Ground-state bootstrap of a Kerr oscillator with one-photon driving

A bosonic mode a has, with no cut-off on the number of quanta,
  H = 0.25a†³a³ − 0.5a†²a² − 2a†a + 2(a† + a).
Bound its lowest eigenvalue E₀ on both sides.

Bounds, including derived ones, are rounded outwards (lower ones down, upper ones up). Widths and growth factors come from the printed numbers, and keep two significant digits.

Means are taken in a ground state, averaged over complex conjugation, so they are real. The equation of motion is
  [a, H] = 0.75a†²a³ − a†a² − 2a + 2
For y(m, n) = ⟨a†ᵐaⁿ⟩, stationarity is the recursion
  0.75(m − n) y(m + 2, n + 2) + 0.25(m − n)(3m + 3n − 7) y(m + 1, n + 1) + 0.25(m − n)(m² + mn + n² − 5m − 5n − 4) y(m, n) − 2n y(m, n − 1) + 2m y(m − 1, n) = 0
Some of its first cases, as ⟨[O, H]⟩ = 0, are
  O = a: 0.75⟨a†²a³⟩ − ⟨a†a²⟩ − 2⟨a⟩ + 2 = 0
  O = a²: 1.5⟨a†²a⁴⟩ − 0.5⟨a†a³⟩ − 5⟨a²⟩ + 4⟨a⟩ = 0
  O = a†a²: 0.75⟨a†³a⁴⟩ + 0.5⟨a†²a³⟩ − 3⟨a†a²⟩ − 2⟨a²⟩ + 4⟨a†a⟩ = 0
  O = a³: 2.25⟨a†²a⁵⟩ + 1.5⟨a†a⁴⟩ − 7.5⟨a³⟩ + 6⟨a²⟩ = 0
No operator lowers the ground energy, so ⟨O†[H, O]⟩ ≥ 0:
  O = a: −0.75⟨a†³a³⟩ + ⟨a†²a²⟩ + 2⟨a†a⟩ − 2⟨a⟩ ≥ 0
  O = a†: 0.75⟨a†³a³⟩ + 1.25⟨a†²a²⟩ − 4⟨a†a⟩ + 2⟨a⟩ − 2 ≥ 0
  O = a†a: −2⟨a⟩ ≥ 0
  O = a²: −1.5⟨a†⁴a⁴⟩ + 0.5⟨a†³a³⟩ + 5⟨a†²a²⟩ − 4⟨a†a²⟩ ≥ 0
  O = a†²: 1.5⟨a†⁴a⁴⟩ + 11.5⟨a†³a³⟩ + 10⟨a†²a²⟩ + 4⟨a†a²⟩ − 23⟨a†a⟩ + 8⟨a⟩ − 10 ≥ 0

For a short certificate, H equals −14.3 + v†Gv, where the positive pivots of G's Gaussian elimination show that it is a sum of squares:
  v = (a†a², a†a, a, 1), G = [0.25, 0, −0.543, 0.48; 0, 0.336, −0.48, −2.11; −0.543, −0.48, 1.884, 2; 0.48, −2.11, 2, 14.3], pivots ≈ 0.25, 0.34, 0.019, 0.086
So E₀ ≥ −14.3.

By themselves, squares O†O with O above degree 3 add nothing, since their leading terms can't cancel. They count in the rows that impose both ⟨O†O⟩ ≥ 0 and ⟨O†[H, O]⟩ ≥ 0. The table has the least and greatest ⟨H⟩ that the constraints allow, for all O up to a degree, from exactly checked semidefinite duals. The width between them is relative to 3.19, the best upper bound's gain over the best coherent state, whose energy is about −10.727.

constraints | free moments | lower | upper | width | seconds
squares only | 15 | −13.9212 | none | — | 0.01
both, degree 3 | 17 | −13.9211 | −13.71 | 0.066 | 0.04
both, degree 4 | 22 | −13.9196918 | −13.9169 | 8.8×10⁻⁴ | 0.07
both, degree 5 | 27 | −13.91968691 | −13.91968628 | 2.0×10⁻⁷ | 0.2

A trial state with 70 oscillator states gives E₀ ≤ −13.91968690. With constraints left out at degree 4, each bound's distance from the opposite end of the best interval, [−13.91968691, −13.91968690], grows by the factor in brackets:

restriction | lower | upper
O above degree 3 only annihilates | −13.92036 (×140) | −13.75 (×61)
O above degree 3 has at most one creation operator | −13.92005 (×74) | −13.876 (×16)
⟨O†[H, O]⟩ ≥ 0 only to degree 3, stationarity kept | −13.91987 (×37) | −13.904 (×5.6)
⟨O†O⟩ only to degree 3 | −13.92011 (×86) | −13.890 (×11)

With ⟨H⟩ at most the trial state's energy, the constraints bound other means, beside uncertified values.

mean of | certified at degree 4 | an optimum with squares only
a†a | [3.78482, 3.78494] | 3.79
a†²a² | [11.26886, 11.26965] | 11.27
a† + a | [−3.46719, −3.46707] | −3.47
a†² + a² | [4.28974, 4.28987] | 4.28

The best coherent state, rounded to a = −1.7, gives E₀ ≤ −10.721. On the Fock states |2⟩, |3⟩, |4⟩, |5⟩, |6⟩,
  H = [−5, 2√3, 0, 0, 0; 2√3, −7.5, 4, 0, 0; 0, 4, −8, 2√5, 0; 0, 0, 2√5, −5, 2√6; 0, 0, 0, 2√6, 3],
and the vector (0.31, −0.8, 1, −0.6, 0.17) gives E₀ ≤ −13.871. The ratio ⟨a†²a²⟩/⟨a†a⟩² is in [0.7866, 0.7868], so the number distribution is narrower than Poisson's. The variance of a + a† is in [0.8379, 0.8392], below the vacuum's 1.